Ising model on the three-layer fcc(100) film: how to share the energy among clusters

The infinite three-layer fcc(100) film consists of the integer points (x, y, z) with x + y + z even and z = 0, 2 (type A) or 1 (type B), with metric R² = x² + y² + z². Each site has a spin σ = ±1, and H = Σ J σᵢσⱼ − Σ h σᵢ, counting each pair once, with couplings labelled by symmetry class.

class | R² | example | pairs per site
1 | 2 | (0,0,0) to (1,0,1), A–B | 8/3
1′ | 2 | (0,0,0) to (1,1,0), A–A | 4/3
1″ | 2 | (1,0,1) to (0,1,1), B–B | 2/3

Bound the ground-state energy per site, E₀, for (J₁, J₁′, J₁″, h) = (4, 3, 3, 4), (10, 8, 9, 9) and (4, 1, 4, 20).

With spatial averages M = ⟨σ⟩ and C = ⟨σᵢσⱼ⟩, the energy per site is E = (8/3)J₁C₁ + (4/3)J₁′C₁′ + (2/3)J₁″C₁″ − (2/3)hM_A − (1/3)hM_B. If a cluster's energy ε averages to E over its symmetry images, then E₀ ≥ min ε. Equal shares divide each coefficient by the number of such terms in the cluster. Optimized shares, from a linear program, move weight between terms that are congruent under the lattice's symmetries. Consistent marginals also allow differences of congruent products that are not in H, which average to zero too. Every bound is checked exactly on all states. The clusters need not be nested, and a site's letter also stands for its value.

sites | cluster | terms in M_A, M_B, C₁, C₁′, C₁″ | states up to symmetry
6 | a (0,0,0), b (1,1,0), c (1,0,1), d (0,1,1), e (0,0,2), f (1,1,2) | 4, 2, 8, 2, 1 | 21
9 | a (1,−1,0), b (0,0,0), c (2,0,0), d (1,1,0), e (0,−1,1), f (2,−1,1), g (1,0,1), k (0,1,1), l (2,1,1) | 4, 5, 12, 4, 4 | 102
10 | a (0,0,0), b (1,1,0), c (0,−1,1), d (−1,0,1), e (1,0,1), f (0,1,1), g (2,1,1), k (1,2,1), l (0,0,2), m (1,1,2) | 4, 6, 16, 2, 7 | 204
13 | a (1,−1,0), b (0,0,0), c (2,0,0), d (1,1,0), e (0,−1,1), f (2,−1,1), g (1,0,1), k (0,1,1), l (2,1,1), m (1,−1,2), o (0,0,2), p (2,0,2), r (1,1,2) | 8, 5, 24, 8, 4 | 708

The 6-site cluster can be checked by hand. The table below lists its states up to symmetry, with their sums of the terms in M_A, M_B, C₁, C₁′, C₁″, and their energies.
For (4, 3, 3, 4), equal shares for (M_A, M_B, C₁, C₁′, C₁″) are (−2/3, −2/3, 4/3, 2, 2), which gives ε₁ ≥ −6.
For (10, 8, 9, 9), equal shares are (−3/2, −3/2, 10/3, 16/3, 6), which gives ε₂ ≥ −50/3.
For (4, 1, 4, 20), equal shares are (−10/3, −10/3, 4/3, 2/3, 8/3), which gives ε₃ ≥ −44/3.

abcdef | sums of its terms | 3ε₁ | 6ε₂ | 3ε₃
++++++ | 4, 2, 8, 2, 1 | 38 | 206 | −16
+++++− | 2, 2, 4, 0, 1 | 14 | 80 | −16
++++−− | 0, 2, 0, 2, 1 | 14 | 82 | −8
+++−++ | 4, 0, 0, 2, −1 | −2 | −8 | −44
+++−+− | 2, 0, 0, 0, −1 | −10 | −54 | −28
+++−−− | 0, 0, 0, 2, −1 | 6 | 28 | −4
++−−++ | 4, −2, −8, 2, 1 | −18 | −78 | −40
++−−+− | 2, −2, −4, 0, 1 | −10 | −44 | −8
++−−−− | 0, −2, 0, 2, 1 | 22 | 118 | 32
+−+++− | 0, 2, 0, −2, 1 | −10 | −46 | −16
+−++−+ | 0, 2, 0, −2, 1 | −10 | −46 | −16
+−++−− | −2, 2, −4, 0, 1 | −10 | −44 | −8
+−+−+− | 0, 0, 0, −2, −1 | −18 | −100 | −12
+−+−−+ | 0, 0, 0, −2, −1 | −18 | −100 | −12
+−+−−− | −2, 0, 0, 0, −1 | −2 | −18 | 12
+−−−+− | 0, −2, 0, −2, 1 | −2 | −10 | 24
+−−−−+ | 0, −2, 0, −2, 1 | −2 | −10 | 24
+−−−−− | −2, −2, 4, 0, 1 | 30 | 152 | 64
−−++−− | −4, 2, −8, 2, 1 | −10 | −42 | 0
−−+−−− | −4, 0, 0, 2, −1 | 14 | 64 | 36
−−−−−− | −4, −2, 8, 2, 1 | 62 | 314 | 104

For (4, 3, 3, 4), take σ = +1 on type A and σ = −1 on type B. Its moments (M_A, M_B, C₁, C₁′, C₁″) are (1, −1, −1, 1, 1), so E₀ ≤ −6. The table gives a lowest state of each cluster under equal shares, and its lower bounds. Gaps, in brackets, are relative to the ordering energy (a uniformly random configuration’s energy minus this one’s), 6. Consistent marginals gain nothing over optimized shares on these clusters. An entry “same” repeats the bound to its left.

sites | lowest state | equal | optimized
6 | ++−−++ | −6 | same
9 | +−−+++−++ | −34/5 (13%) | −6
10 | +−−−+−+++− | −190/21 (51%) | −6
13 | +−−+++−+++−−+ | −34/5 (13%) | −6

So E₀ = −6. On 9 sites equal shares pick +−−+++−++, which, averaged over the cluster's symmetries, gives ⟨g⟩ = −1 but ⟨e⟩ = 1, although these are congruent.

For (10, 8, 9, 9), take σ = −1 only where 2x + z ≡ 0, 3 mod 4 (6-site cell). Its moments are (0, 0, 0, −1, −1), so E₀ ≤ −50/3. Gaps, in brackets, are relative to the ordering energy, 50/3. Consistent marginals gain nothing over optimized shares on these clusters.

sites | lowest state | equal | optimized
6 | +−+−+− | −50/3 | same
9 | +−−+++−++ | −277/15 (11%) | −50/3
10 | +−−−+−+++− | −162/7 (39%) | −50/3
13 | +−−+++−+++−−+ | −277/15 (11%) | −50/3

So E₀ = −50/3.

For (4, 1, 4, 20), take σ = −1 only where 2x + z ≡ 1 mod 4 (6-site cell). Its moments are (1, 0, 0, 1, −1), so E₀ ≤ −44/3. Gaps, in brackets, are relative to the ordering energy, 44/3. Consistent marginals gain nothing over optimized shares on these clusters.

sites | lowest state | equal | optimized
6 | +++−++ | −44/3 | same
9 | ++++++−++ | −136/9 (3.0%) | −44/3
10 | +++−−−+−++ | −976/63 (5.6%) | −44/3
13 | ++++++−++++++ | −136/9 (3.0%) | −44/3

So E₀ = −44/3.

The linear programs for the two largest clusters took 0.08 s on 10 sites and 0.2 s on 13 sites.